Thermal correlation of the spin-½ XXZ model on the chain with third neighbours at T = 20

The infinite chain with third neighbours has a site at each integer. Sites that differ by 1 share a bond of type 1, and those that differ by 3 share a bond of type 2. Each site has Pauli matrices X, Y, Z, and H is the sum of −XᵢXⱼ − YᵢYⱼ − 3 ZᵢZⱼ over bonds of type 1 and −2 XᵢXⱼ − 2 YᵢYⱼ − 6 ZᵢZⱼ over bonds of type 2. Bound ⟨Z₁Z₂⟩, where spin 1 is on the site at 0 and spin 2 is on the site at 3, in any equilibrium state at temperature T = 20 that has all of H's symmetries.

Bounds are rounded outwards (lower ones down, upper ones up), unless marked "about". Gaps come from the printed numbers.

In equilibrium no local operator a can lower the free energy, which gives the energy–entropy balance ⟨a†[H,a]⟩/T ≥ ⟨a†a⟩ ln(⟨a†a⟩/⟨aa†⟩). The right side is convex, and so at least its tangent (1 + t)⟨a†a⟩ − c⟨aa†⟩ whenever c ≥ eᵗ.

Let spins 3, 4, 5, 6, 7 and 8 be those at positions 1, −1, −3, 4, 2 and 6. Then [H, X₁] = 2iZ₁Y₃ + 2iZ₁Y₄ − 6iY₁Z₃ − 6iY₁Z₄ + 4iZ₁Y₂ + 4iZ₁Y₅ − 12iY₁Z₂ − 12iY₁Z₅ and [H, Z₁] = 2iY₁X₃ + 2iY₁X₄ − 2iX₁Y₃ − 2iX₁Y₄ + 4iY₁X₂ + 4iY₁X₅ − 4iX₁Y₂ − 4iX₁Y₅, and so on. Symmetry, with complex conjugation, reduces the averages needed below to m₁ = ⟨Z₁Z₂⟩, m₂ = ⟨X₁X₂⟩, m₃ = ⟨X₁X₃⟩, m₄ = ⟨Z₁Z₃⟩, m₅ = ⟨Z₂Z₄⟩, m₆ = ⟨Z₂Z₃⟩, m₇ = ⟨Z₂Z₅⟩, m₈ = ⟨X₂X₄⟩, m₉ = ⟨X₂X₃⟩ and m₁₀ = ⟨X₂X₅⟩. Each inequality is scaled to whole numbers.

For a lower bound:
a = X₁X₂ − Y₁Y₂ has ⟨a†a⟩ = 2 + 2m₁, ⟨aa†⟩ = 2 + 2m₁ and ⟨a†[H,a]⟩ = 48m₁ + 16m₂ + 16m₃ + 48m₄ + 24m₅ + 24m₆ + 48m₇, and with t = 0, c = 1 gives 6m₁ + 2m₂ + 2m₃ + 6m₄ + 3m₅ + 3m₆ + 6m₇ ≥ 0.
a = X₂ − X₁ − iY₁Z₂ + iZ₁Y₂ has ⟨a†a⟩ = 4 − 4m₁ − 8m₂, ⟨aa†⟩ = 4 + 4m₁ and ⟨a†[H,a]⟩ = −64 + 112m₁ + 160m₂ + 32m₃ + 48m₄ − 24m₅ − 24m₆ − 48m₇ − 16m₈ − 16m₉ − 32m₁₀, and with t = −1/8, c = 23/26 gives −411 + 1643m₁ + 1950m₂ + 208m₃ + 312m₄ − 156m₅ − 156m₆ − 312m₇ − 104m₈ − 104m₉ − 208m₁₀ ≥ 0.
a = X₂ + X₁ + iY₁Z₂ + iZ₁Y₂ has ⟨a†a⟩ = 4 − 4m₁ + 8m₂, ⟨aa†⟩ = 4 + 4m₁ and ⟨a†[H,a]⟩ = −32 + 80m₁ − 32m₂ + 32m₃ + 48m₄ − 24m₅ − 24m₆ − 48m₇ + 16m₈ + 16m₉ + 32m₁₀, and with t = 1/2, c = 5/3 gives −7 + 125m₁ − 102m₂ + 12m₃ + 18m₄ − 9m₅ − 9m₆ − 18m₇ + 6m₈ + 6m₉ + 12m₁₀ ≥ 0.
The positive operator (1 − X₁X₃)(1 − Y₁Y₃) gives 1 − 2m₃ − m₄ ≥ 0.
Added with weights 112, 1, 21, 335, these make −223 + 4940m₁ + 32m₂ + 14m₃ + 1027m₄ − 9m₅ − 9m₆ − 18m₇ + 22m₈ + 22m₉ + 44m₁₀ ≥ 0. As no m exceeds 1 in size, m₁ ≥ −487/2470, about −0.197.

For an upper bound:
a = X₁X₂ + Y₁Y₂ has ⟨a†a⟩ = 2 − 2m₁, ⟨aa†⟩ = 2 − 2m₁ and ⟨a†[H,a]⟩ = 48m₁ + 16m₂ + 16m₃ + 48m₄ − 24m₅ − 24m₆ − 48m₇, and with t = 0, c = 1 gives 6m₁ + 2m₂ + 2m₃ + 6m₄ − 3m₅ − 3m₆ − 6m₇ ≥ 0.
a = X₂ + X₁ − iY₁Z₂ − iZ₁Y₂ has ⟨a†a⟩ = 4 + 4m₁, ⟨aa†⟩ = 4 − 4m₁ + 8m₂ and ⟨a†[H,a]⟩ = 32 + 80m₁ + 32m₂ + 32m₃ + 48m₄ + 24m₅ + 24m₆ + 48m₇, and with t = 3/2, c = 9/2 gives 24 − 60m₁ + 94m₂ + 4m₃ + 6m₄ + 3m₅ + 3m₆ + 6m₇ ≥ 0.
a = X₂ − X₁ + iY₁Z₂ − iZ₁Y₂ has ⟨a†a⟩ = 4 + 4m₁, ⟨aa†⟩ = 4 − 4m₁ − 8m₂ and ⟨a†[H,a]⟩ = 64 + 112m₁ + 32m₂ + 32m₃ + 48m₄ + 24m₅ + 24m₆ + 48m₇, and with t = 2, c = 15/2 gives 53 − 91m₁ − 146m₂ + 4m₃ + 6m₄ + 3m₅ + 3m₆ + 6m₇ ≥ 0.
The positive operator (1 − X₁X₃)(1 − Y₁Y₃) gives 1 − 2m₃ − m₄ ≥ 0.
Added with weights 5, 3, 2, 14, these make 192 − 332m₁ + 2m₃ + 46m₄ ≥ 0. As no m exceeds 1 in size, m₁ ≤ 60/83, about 0.723.

Imposing this for every a on k connected sites, at 12 equally spaced t up to ±1.1, with stationarity and positive density matrices on k + 1 sites, is a semidefinite program. Gaps are relative to a 14-site cluster's uncertified 0.30.
k | shapes of k sites | unknown averages | m₁ ≥ | m₁ ≤ | gap | time
1 | 1 | 4 | −0.805 | 1.000 | 602% | 0.2 s
2 | 2 | 10 | 0.033 | 0.702 | 223% | 0.2 s
3 | 4 | 125 | 0.145 | 0.555 | 137% | 5 s

At k = 3, the range is [−1.000, 1.000] without the balance inequalities, [0.125, 1.000] with only the negative t, [0.125, 0.559] with only the positive t, and [0.138, 0.620] with four t up to ±0.9. Leaving out stationarity gives [0.144, 0.555]. At other temperatures, with the t spaced to suit, it is [0.064, 0.085] at T = 80, [0.107, 0.206] at T = 40, [0.120, 0.967] at T = 10 and [0.041, 0.998] at T = 5.